Ground-state bootstrap of a chain of quartic oscillators

On the whole of ℝ³, with ħ = 1, H = ½(p_x² + p_y² + p_z²) + V and
  V = (x² + y² + z²) + 0.5(x⁴ + y⁴ + z⁴) + 0.5(xy + yz) + 0.5x².
Bound the ground energy E₀ on both sides.

Bounds, including derived ones, are rounded outwards (lower ones down, upper ones up). Widths and growth factors come from the printed numbers, and keep two significant digits.

Expanded, V = 0.5x⁴ + 0.5y⁴ + 0.5z⁴ + 1.5x² + 0.5xy + y² + 0.5yz + z². The ground state is invariant under (x, y, z) → (−x, −y, −z). The partial derivatives of V are
  V_x = 2x³ + 3x + 0.5y
  V_y = 2y³ + 0.5x + 2y + 0.5z
  V_z = 2z³ + 0.5y + 2z
Stationarity, ⟨[H, O]⟩ = 0, gives
  O = xp_x: ⟨p_x²⟩ = 2⟨x⁴⟩ + 3⟨x²⟩ + 0.5⟨xy⟩
  O = yp_y: ⟨p_y²⟩ = 2⟨y⁴⟩ + 0.5⟨xy⟩ + 2⟨y²⟩ + 0.5⟨yz⟩
  O = zp_z: ⟨p_z²⟩ = 2⟨z⁴⟩ + 0.5⟨yz⟩ + 2⟨z²⟩
  O = xp_y − yp_x: −2⟨x³y⟩ + 2⟨xy³⟩ + 0.5⟨x²⟩ − ⟨xy⟩ + 0.5⟨xz⟩ − 0.5⟨y²⟩ = 0
  O = xp_z − zp_x: −2⟨x³z⟩ + 2⟨xz³⟩ + 0.5⟨xy⟩ − ⟨xz⟩ − 0.5⟨yz⟩ = 0
So E₀ = ⟨ε⟩, with ε = 1.5x⁴ + 1.5y⁴ + 1.5z⁴ + 3x² + xy + 2y² + yz + 2z².

Every state has ⟨O†O⟩ ≥ 0, and the ground state also has ⟨O†[H, O]⟩ ≥ 0, as O cannot lower its energy. For O = ∂_x + W, with a polynomial W, these are ⟨P⟩ ≥ 0 and ⟨N⟩ ≥ 0, where
  P = xV_x + W² − W_x, N = ½V_xx − 2WV_x + 0.5|∇W|², and likewise in the other variables.

From below:
  O = ∂_x + 1.9x + 0.14y − 0.01z: P₁ = 2x⁴ + 6.61x² + 1.032xy − 0.038xz + 0.0196y² − 0.0028yz + 0.0001z² − 1.9
  O = ∂_y + 0.14x + 1.6y + 0.16z: P₂ = 2y⁴ + 0.0196x² + 0.948xy + 0.0448xz + 4.56y² + 1.012yz + 0.0256z² − 1.6
  O = ∂_z − 0.01x + 0.16y + 1.6z: P₃ = 2z⁴ + 0.0001x² − 0.0032xy − 0.032xz + 0.0256y² + 1.012yz + 4.56z² − 1.6
  ε − 0.5P₁ − 0.5P₂ − 0.5P₃ = 0.5x⁴ + 0.5y⁴ + 0.5z⁴ − 0.31485x² + 0.0116xy + 0.0126xz − 0.3026y² − 0.0106yz − 0.29285z² + 2.55
This equals 2.39 + vᵀGv, where the positive pivots of G's Gaussian elimination show that it is a sum of squares:
  v = (z², yz, y², xz, xy, x², 1), G = [0.5, 0, −0.02, 0, −0.009, −0.02, −0.146425; 0, 0.04, 0, 0.009, 0.009, 0.007, −0.0053; −0.02, 0, 0.5, −0.009, 0, −0.01, −0.1513; 0, 0.009, −0.009, 0.04, −0.007, 0, 0.0063; −0.009, 0.009, 0, −0.007, 0.02, 0, 0.0058; −0.02, 0.007, −0.01, 0, 0, 0.5, −0.157425; −0.146425, −0.0053, −0.1513, 0.0063, 0.0058, −0.157425, 0.16], pivots ≈ 0.50, 0.040, 0.50, 0.038, 0.016, 0.50, 0.010
Hence E₀ ≥ 2.39.

From above:
  O = ∂_x + 2.2x: N₄ = −8.8x⁴ − 10.2x² − 2.2xy + 3.92
  O = ∂_y + 2.1y: N₅ = −8.4y⁴ − 2.1xy − 5.4y² − 2.1yz + 3.205
  O = ∂_z + 2.1z: N₆ = −8.4z⁴ − 2.1yz − 5.4z² + 3.205
  −ε − 0.25N₄ − 0.26N₅ − 0.26N₆ = 0.7x⁴ + 0.684y⁴ + 0.684z⁴ − 0.45x² + 0.096xy − 0.596y² + 0.092yz − 0.596z² − 2.6466
This equals −3.07 + vᵀGv:
  v = (z², yz, y², xy, x², 1), G = [0.684, 0, −0.05, 0, 0, −0.298; 0, 0.1, 0, 0, 0, 0.046; −0.05, 0, 0.684, 0, −0.06, −0.298; 0, 0, 0, 0.12, 0, 0.048; 0, 0, −0.06, 0, 0.7, −0.225; −0.298, 0.046, −0.298, 0.048, −0.225, 0.4234], pivots ≈ 0.68, 0.10, 0.68, 0.12, 0.69, 0.011
Hence E₀ ≤ 3.07.

Give weight 1 to x, y and z and weight 2 to each momentum. Both conditions, for all O up to a total weight, and stationarity, for products of two such O, form a semidefinite program in the moments. Its least and greatest ⟨H⟩ bound E₀, and its duals are checked exactly. The width between the bounds is relative to the zero-point energy, E₀ − min V ≈ 2.63.

constraints | free moments | lower | upper | width | seconds
⟨V⟩ with position moments only | 21 | −0.0001 | none | — | 0.02
weight 2, without ⟨O†[H, O]⟩ ≥ 0 | 18 | 2.41 | none | — | 0.03
weight 2 (13 operators) | 18 | 2.41 | 2.98 | 0.22 | 0.05
weight 3 (32 operators) | 52 | 2.63343 | 2.647 | 0.0052 | 0.2
weight 4 (71 operators) | 109 | 2.6341696 | 2.634255 | 3.2×10⁻⁵ | 3
weight 5 (140 operators) | 225 | 2.63417147 | 2.63417151 | 1.5×10⁻⁸ | 38

Trial states give E₀ ≤ 2.6431 (Hartree product) and E₀ ≤ 2.63417148 (24 oscillator states a variable). The bootstrap's upper bound passes the first at weight 4.

With constraints left out at weight 3, each bound's distance from the opposite end of the best interval, [2.63417147, 2.63417148], grows by the factor in brackets:

restriction | lower | upper
momenta appear in no product | 2.6309 (×4.4) | 2.95 (×25)
⟨O†O⟩ only without momenta | 1.47 (×1600) | 2.96 (×25)
⟨O†[H, O]⟩ ≥ 0 only to weight 2, stationarity kept | 2.41 (×300) | 2.98 (×27)
no O of weight 3 acts on x | 2.571 (×85) | 2.732 (×7.6)
no O of weight 3 acts on z | 2.554 (×110) | 2.77 (×11)

The same constraints bound other means. The further columns are uncertified.

mean of | certified at weight 3 | a loose optimum at weight 2, without ⟨O†[H, O]⟩ ≥ 0 | Hartree product state
x² | [0.2388, 0.2410] | 0.2685 | 0.24
y² | [0.2670, 0.2713] | 0.32 | 0.27
z² | [0.2656, 0.2698] | 0.31 | 0.27
xy | [−0.0173, −0.0153] | −0.024 | 0 within 10⁻⁴
yz | [−0.0208, −0.0177] | −0.031 | 0 within 10⁻⁴
xz | [0.0007, 0.0027] | 0.0034 | 0 within 10⁻⁴
x⁴ | [0.1657, 0.1713] | 0.07210 | 0.16
p_x² | [1.0460, 1.0512] | 0.94 | 1.05

The loose optimum has ⟨x⁴⟩/⟨x²⟩² = 1.00, as if |x| took a single value, while the true ratio is in [2.85, 3.01]. O = −0.36x + y − 0.85z + 0.02x³ has zero mean, ⟨O[H, O]⟩ ≤ 0.9212 and ⟨O²⟩ ≥ 0.5312, so E₁ − E₀ ≤ 1.735 (diagonalization gives 1.704). The variance of y is at least 0.267, so the dipole sum rule makes its polarizability at least 4 × 0.267² ≥ 0.285.